An interlayer exciton in a magnetic field

The carriers' planes are d = 0.2 apart, so v = 1/√(r² + 0.04). In excitonic units the relative motion in the continuum plane has H = −½∇² + V, with V = −v + 0.0078125r² for equal masses and zero pseudomomentum in a field B = 0.25. Enclose E, the second level with angular momentum m = 1.

Bounds are rounded outwards (lower ones down, upper ones up), and coefficients so as to lower each tangent and raise the parabola. Gaps and percentages come from the printed numbers.

On radial functions, with measure r dr, H = −½(d²/dr² + (1/r)d/dr) + 0.5/r² + V. Near 0, v ≈ 5 − 62.5r², and far out v ≈ 1/r − 0.02/r³. Since V ≥ −1/r, the Coulomb level with one node, n = 5/2, gives E ≥ −1²/(2·2.5²) = −2/25. V is convex in 1/r, so it lies above its tangent at r = 3.7, 0.32 − 1.788/r. Hence E ≥ 0.32 − 1.788²/(2·2.5²) ≥ 0.0642. V is concave in r², so it lies below the parabola −0.2881 + 0.01137r² that touches at r = 5.2. Its frequency is ω = √0.02274, so E ≤ −0.2881 + 4ω ≤ 0.3151.

Some values, each from the unrounded v:
r | r·v | V | tangent | parabola
0.1 | 0.447 | −4.47 | −17.6 | −0.288
0.4 | 0.894 | −2.23 | −4.15 | −0.286
1 | 0.981 | −0.973 | −1.47 | −0.277
2 | 0.995 | −0.466 | −0.574 | −0.243
3 | 0.998 | −0.262 | −0.276 | −0.186
4 | 0.999 | −0.125 | −0.127 | −0.106
7 | 1.00 | 0.240 | 0.0646 | 0.269
10 | 1.00 | 0.681 | 0.141 | 0.849
20 | 1.00 | 3.08 | 0.231 | 4.26

Temple's E ≥ ⟨H⟩ − variance/(ρ − ⟨H⟩) needs a floor ρ under all but two levels of m = 1. The tangent at r = 4.7, with n = 7/2, gives 0.5173 − 2.62²/(2·3.5²) ≥ 0.2371. Counting nodes in a staircase below V gives ρ = 0.475.

Lehmann's and Ritz's bounds from r (1 + αr)exp(−αr), with a geometric sequence of α chosen afresh in each row. The moments (uncertified) are Ritz's, and the variance is that of the mixture with the highest Temple bound. Gaps are relative to the last ⟨v⟩.
functions | first α | ratio | ⟨r⟩ | ⟨v⟩ | variance | lower | upper | gap/⟨v⟩ | seconds, given the α
2 | 0.88 | 1.2 | 4.33 | 0.371 | 0.0099 | 0.173 | 0.211 | 0.12 | 0.02
3 | 0.63 | 1.2 | 4.50 | 0.339 | 0.0055 | 0.185 | 0.203 | 0.055 | 0.02
4 | 1 | 1.2 | 4.57 | 0.327 | 0.0018 | 0.1952 | 0.2012 | 0.018 | 0.02
6 | 0.6 | 1.2 | 4.48 | 0.329 | 0.0011 | 0.1970 | 0.1983 | 0.0039 | 0.03
9 | 0.7 | 1.2 | 4.46 | 0.330 | 5.6e-5 | 0.197854 | 0.197939 | 2.6e-4 | 0.02
13 | 0.5 | 1.2 | 4.46 | 0.330 | 1.6e-6 | 0.1979165 | 0.1979219 | 1.6e-5 | 0.03
18 | 0.3 | 1.2 | 4.46 | 0.330 | 3.6e-7 | 0.1979203 | 0.1979216 | 3.9e-6 | 0.04

So 0.1979203 ≤ E ≤ 0.1979216. Half of the variance comes from r < 2.5 with two functions, and from r < 7.0 with 18. Relative to ⟨v⟩, the earlier lower bounds fall short of the best upper one by 84% (Coulomb) and 41% (tangent).

Some low levels:
m, level | tangent | parabola | lower | upper
0, 1 | −1.465 | −0.471 | −1.00533 | −1.00531
1, 1 | −0.1855 | −0.0404 | −0.14824 | −0.14822
0, 2 | −0.1855 | 0.1555 | −0.05233 | −0.05232
2, 1 | 0.0642 | 0.1555 | 0.11424 | 0.11425
1, 2 | 0.0642 | 0.3151 | 0.19792 | 0.19793
0, 3 | 0.0642 | 0.462 | 0.28597 | 0.28603
So 2p lies at least 0.0958 below 2s.